Two-electron density-matrix bounds for oxalyl fluoride (C₂F₂O₂), (14e, 12o)

The model geometry is planar C2h, with these bond lengths in Å: C1–F1, C2–F2 1.34; C1–O1, C2–O2 1.18; C1–C2 1.53. Angles: F1–C1–C2 110°, O1–C1–C2 128°. Dihedral: F1–C1–C2–F2 180°. H is the Coulomb Hamiltonian of 14 electrons in the 12 natural orbitals of a ¹Ag CASSCF/cc-pVDZ solution, with 16 inner orbitals (8 ag, 8 bu) kept full. This finite model is defined by its integrals in double precision, and its lower bounds say nothing about the continuum.

Orbitals (C2h labels; main atomic weights):
1 (bg): nonbonding π; F 2p 96%
2 (au): π(C–F); F 2p 94%
3 (ag): σ(C–O, C–C); O 2p 40%, C 2s 39%
4 (bu): σ(C–O); O 2p 63%, C 2p 20%
5 (ag): σ(C–O, C–C); C 2p 62%, O 2p 27%
6 (au): π(C–O, C–C); O 2p 56%, C 2p 41%
7 (bg): π(C–O); O 2p 71%, C 2p 27%
8 (au): π*(C–O); C 2p 51%, O 2p 42%
9 (bg): π*(C–O, C–C); C 2p 65%, O 2p 27%
10 (bu): σ*(C–O, C–C); C 2s 62%, O 2p 16%
11 (ag): σ*(C–O); C 2p 29%, C 2s 23%, O 2p 21%, non-valence 11%
12 (bu): σ*(C–O, C–C); C 2p 63%, O 2p 11%, non-valence 12%

The determinant Φ with occupations |222222200000⟩ lies at −424.3548 hartree. E is H's lowest singlet eigenvalue, in millihartree (mEh) from there, and −E will be called the correlation energy. How closely does each positivity condition bound E, and what does it forbid?

Energy bounds are rounded outwards (lower ones down, upper ones up). The gaps and percentages that follow come from the printed numbers, and are rounded down where marked ≥.

⟨H⟩ is linear in the one- and two-electron density matrices (the moments), so its minimum under conditions that every state obeys is a lower bound, here certified in interval arithmetic. The minimizing moments are called the optimum. With annihilators a, occupations n = a†a and their total N, ⟨B†B⟩ ≥ 0 for any linear combination B of monomials aa (D), a†a† (Q) or a†a (G). For aaa (T1) or a†aa (T2), the three-electron terms cancel in ⟨B†B + BB†⟩ ≥ 0. The moments are spin-invariant, and obey the sum rules ⟨X(N − 14)⟩ = ⟨XS_z⟩ = 0 for X = 1 or a†a. So the 14 electrons form 28 singlet and 63 triplet pairs, and the 10 holes 15 and 30. The 1,428 distinct moments fill blocks of these sizes.
operators | Ag | Bg | Au | Bu
D, Q, spin 0 | 24 | 18 | 18 | 18
D, Q, spin 1 | 12 | 18 | 18 | 18
G, spin 0 | 36 | 36 | 36 | 36
G, spin 1 | 36 | 36 | 36 | 36
T1, spin 1/2 | 143 | 143 | 143 | 143
T1, spin 3/2 | 55 | 55 | 55 | 55
T2, spin 1/2 | 432 | 432 | 432 | 432
T2, spin 3/2 | 198 | 198 | 198 | 198

H couples Φ by V = 180 mEh to a function with occupations |222221111000⟩ that lies Δ = 1536 above it, so those two alone reach about Δ/2 − √(V² + Δ²/4) = −21. Full CI (42,696 ¹Ag functions) gives a state Ψ with the leading weights |222222200000⟩ 0.909, |222221111000⟩ 0.022, |222222020000⟩ 0.011, |222220220000⟩ 0.0073, |222222002000⟩ 0.0036, |222220202000⟩ 0.0032 and occupations 2.000, 1.999, 1.983, 1.981, 1.976, 1.942, 1.931, 0.078, 0.051, 0.026, 0.018, 0.015. Ψ proves E ≤ −169.471 and is numerically exact, so a lower bound's gap to that is its own slack. Among cheaper upper bounds, CISD (180 functions) gives −158.2, CISDT (1,383 functions) gives −159.1 and CISDTQ (6,309 functions) gives −169.13.

In the ladder, Pauli caps each spin orbital at one electron. An eigenvalue is the least value of a condition's mean square over B with coefficients of norm 1, and the last column has those below −10⁻⁵ of the next two conditions, at each optimum.
conditions | E ≥ | gap | gap over −E | seconds | eigenvalues
D | −19948 | 19778.529 | 11671% | 1.2 | Q −6.0, G −42
D+Pauli | −11782 | 11612.529 | 6852% | 1.2 | Q −1.0, G −12
DQ | −2961 | 2791.529 | 1647% | 1.4 | G −4.0, T1 −0.50
DG | −194.6 | 25.129 | 15% | 1.7 | Q −0.028, T1 −0.025
DQG | −186.55 | 17.079 | 10% | 1.6 | T1 −0.0080, T2 −0.010
DQG+T1 | −175.50 | 6.029 | 3.6% | 4.6 | T2 −0.0042
DQG+T2 | −170.042 | 0.571 | 0.34% | 46 | –
DQG+T1+T2 | −170.042 | 0.571 | 0.34% | 52 | –

D alone lets orbital 4 [σ(C–O)] hold 6.88 electrons, and Pauli closes 41% of the D gap.

The D+Pauli optimum violates Q, for example on orbitals 2 [π(C–F)] and 4 [σ(C–O)]. For B = a†₂↑a†₄↑, B†B = (1−n₂↑)(1−n₄↑) = 1 − n₂↑ − n₄↑ + n₂↑n₄↑ has the rounded mean 0.000 in Ψ, but −0.984 in that optimum. In all, Q closes 76% of the D+Pauli gap. Imposing this inequality alone gives E ≥ −11637, or 1.6% of the gain from Q. All of Q on these 2 orbitals gives E ≥ −11600, or 2.1% of that gain.

The DQ optimum violates G, for example on orbitals 5 [σ(C–O, C–C)] and 8 [π*(C–O)]. For B = a†₈↑a₅↑, B†B = n₅↑(1−n₈↑) = n₅↑ − n₅↑n₈↑ has the mean 0.951 in Ψ, but −1.087 in that optimum. In all, G closes 99.4% of the DQ gap. Imposing this inequality alone gains next to nothing. All of G on these 2 orbitals gains next to nothing.

The DG optimum violates Q, for example on orbitals 1 [nonbonding π] and 2 [π(C–F)]. Take B₁ = a†₁↑a†₁↓ and B₂ = a†₂↑a†₂↓.
rounded mean of | Ψ | DG
B₁†B₁ = (1−n₁↑)(1−n₁↓) = 1 − n₁↑ − n₁↓ + n₁↑n₁↓ | 0.0001 | 0.0023
B₂†B₂ = (1−n₂↑)(1−n₂↓) = 1 − n₂↑ − n₂↓ + n₂↑n₂↓ | 0.0001 | 0.0019
B₁†B₂ = a₁↓a₁↑a†₂↑a†₂↓ = a†₂↑a†₂↓a₁↓a₁↑ | 0.0001 | −0.0055
In the last column the cross term's size exceeds the Cauchy–Schwarz limit √(0.0023×0.0019) = 0.0021. For B = B₁ + B₂, ⟨B†B⟩ = 0.0023 + 0.0019 − 2×0.0055 = −0.0068, against 0.0004 in Ψ. In all, Q closes 32% of the DG gap. Imposing this 2×2 block alone gains next to nothing. All of Q on these 2 orbitals gives E ≥ −193.5, or 14% of the gain from Q.

The DQG optimum violates T1, for example on orbitals 4 [σ(C–O)], 5 [σ(C–O, C–C)], 10 [σ*(C–O, C–C)], 11 [σ*(C–O)] and 12 [σ*(C–O, C–C)]. Take B₁ = a₁₂↑a₁₁↑a₄↑ and B₂ = a₁₂↑a₁₀↑a₅↑ (braces are anticommutators).
rounded mean of | Ψ | DQG
{B₁†, B₁} = n₄↑n₁₁↑n₁₂↑ + (1−n₄↑)(1−n₁₁↑)(1−n₁₂↑) = 1 − n₄↑ − n₁₁↑ − n₁₂↑ + n₄↑n₁₁↑ + n₄↑n₁₂↑ + n₁₁↑n₁₂↑ | 0.0042 | 0.0037
{B₂†, B₂} = n₅↑n₁₀↑n₁₂↑ + (1−n₅↑)(1−n₁₀↑)(1−n₁₂↑) | 0.0030 | 0.0001
{B₁†, B₂} = [n₁₂↑ + (1−n₁₂↑)]a†₄↑a†₁₁↑a₁₀↑a₅↑ = a†₄↑a†₁₁↑a₁₀↑a₅↑ | 0.0030 | 0.0029
In the last column the cross term's size exceeds the Cauchy–Schwarz limit √(0.0037×0.0001) = 0.0006. For B = B₁ − B₂, ⟨B†B + BB†⟩ = 0.0037 + 0.0001 − 2×0.0029 = −0.0020, against 0.0012 in Ψ. In all, T1 closes 65% of the DQG gap. Imposing this 2×2 block alone gives E ≥ −186.37, or 1.6% of the gain from T1. All of T1 on these 5 orbitals gives E ≥ −186.17, or 3.4% of that gain.

The DQG optimum violates T2, for example on orbitals 6 [π(C–O, C–C)], 7 [π(C–O)], 8 [π*(C–O)], 9 [π*(C–O, C–C)] and 10 [σ*(C–O, C–C)]. Take B₁ = a†₁₀↓a₈↑a₆↑ and B₂ = a†₁₀↓a₉↑a₇↑.
rounded mean of | Ψ | DQG
{B₁†, B₁} = n₆↑n₈↑(1−n₁₀↓) + (1−n₆↑)(1−n₈↑)n₁₀↓ = n₁₀↓ + n₆↑n₈↑ − n₆↑n₁₀↓ − n₈↑n₁₀↓ | 0.0210 | 0.0274
{B₂†, B₂} = n₇↑n₉↑(1−n₁₀↓) + (1−n₇↑)(1−n₉↑)n₁₀↓ | 0.0120 | 0.0069
{B₁†, B₂} = [(1−n₁₀↓) + n₁₀↓]a†₆↑a†₈↑a₉↑a₇↑ = a†₆↑a†₈↑a₉↑a₇↑ | 0.0143 | 0.0155
In the last column the cross term's size exceeds the Cauchy–Schwarz limit √(0.0274×0.0069) = 0.0137. For B = B₁ − 2B₂, ⟨B†B + BB†⟩ = 0.0274 + 4×0.0069 − 4×0.0155 = −0.0070, against 0.0118 in Ψ. In all, T2 closes 97% of the DQG gap. Imposing this 2×2 block alone gives E ≥ −186.53, or 0.1% of the gain from T2. All of T2 on these 5 orbitals gives E ≥ −186.45, or 0.6% of that gain.

The DQG+T1 optimum violates T2, for example on orbitals 1 [nonbonding π], 2 [π(C–F)], 8 [π*(C–O)] and 9 [π*(C–O, C–C)]. Take B₁ = a†₈↓a₂↑a₁↑ and B₂ = a†₂↓a₉↑a₂↑.
rounded mean of | Ψ | DQG+T1
{B₁†, B₁} = n₁↑n₂↑(1−n₈↓) + (1−n₁↑)(1−n₂↑)n₈↓ = n₈↓ + n₁↑n₂↑ − n₁↑n₈↓ − n₂↑n₈↓ | 0.960725 | 0.956858
{B₂†, B₂} = n₂↑(1−n₂↓)n₉↑ + (1−n₂↑)n₂↓(1−n₉↑) | 0.000101 | 0.000042
{B₁†, B₂} = −[n₂↑ + (1−n₂↑)]a†₁↑a†₂↓a₉↑a₈↓ = −a†₁↑a†₂↓a₉↑a₈↓ | −0.005399 | −0.007373
In the last column the cross term's size exceeds the Cauchy–Schwarz limit √(0.956858×0.000042) = 0.006339. For B = B₁ + 99B₂, ⟨B†B + BB†⟩ = 0.956858 + 9801×0.000042 − 198×0.007373 = −0.091354, against 0.881624 in Ψ. In all, T2 closes 91% of the DQG+T1 gap. Imposing this 2×2 block alone gains next to nothing. All of T2 on these 4 orbitals gains next to nothing.

The optima's moments, here and above, are uncertified. In this selection, n with no arrow counts both spins, and S is an orbital's spin.
rounded mean of | Ψ | DQG+T1+T2 | DQG+T1 | DQG | DQ
n₁ | 2.000 | 2.000 | 1.999 | 1.999 | 1.993
n₂ | 1.999 | 1.999 | 1.999 | 1.999 | 1.987
n₃ | 1.983 | 1.983 | 1.982 | 1.978 | 1.001
n₄ | 1.981 | 1.981 | 1.980 | 1.978 | 1.000
n₅ | 1.976 | 1.976 | 1.973 | 1.973 | 1.000
n₆ | 1.942 | 1.941 | 1.940 | 1.935 | 1.003
n₇ | 1.931 | 1.931 | 1.927 | 1.918 | 1.001
n₈ | 0.078 | 0.079 | 0.086 | 0.095 | 1.010
n₉ | 0.051 | 0.051 | 0.051 | 0.054 | 1.005
n₁₀ | 0.026 | 0.026 | 0.029 | 0.030 | 1.000
n₁₁ | 0.018 | 0.018 | 0.018 | 0.020 | 1.000
n₁₂ | 0.015 | 0.015 | 0.016 | 0.019 | 1.000
a†₈↑a†₈↓a₇↓a₇↑ | −0.106 | −0.107 | −0.110 | −0.129 | −0.037
a†₈↑a†₈↓a₆↓a₆↑ | −0.085 | −0.085 | −0.088 | −0.083 | 0.062
a†₉↑a†₉↓a₇↓a₇↑ | −0.062 | −0.061 | −0.063 | −0.064 | 0.047
S₈·S₉ | −0.017 | −0.017 | −0.015 | −0.015 | 0.212
S₆·S₇ | −0.017 | −0.017 | −0.016 | −0.016 | 0.045

So −170.042 ≤ E ≤ −169.471. CISD provably holds at least 158.2/186.55 ≥ 84.8% of the correlation energy by DQG, and 158.2/170.042 ≥ 93.0% by DQG+T1+T2.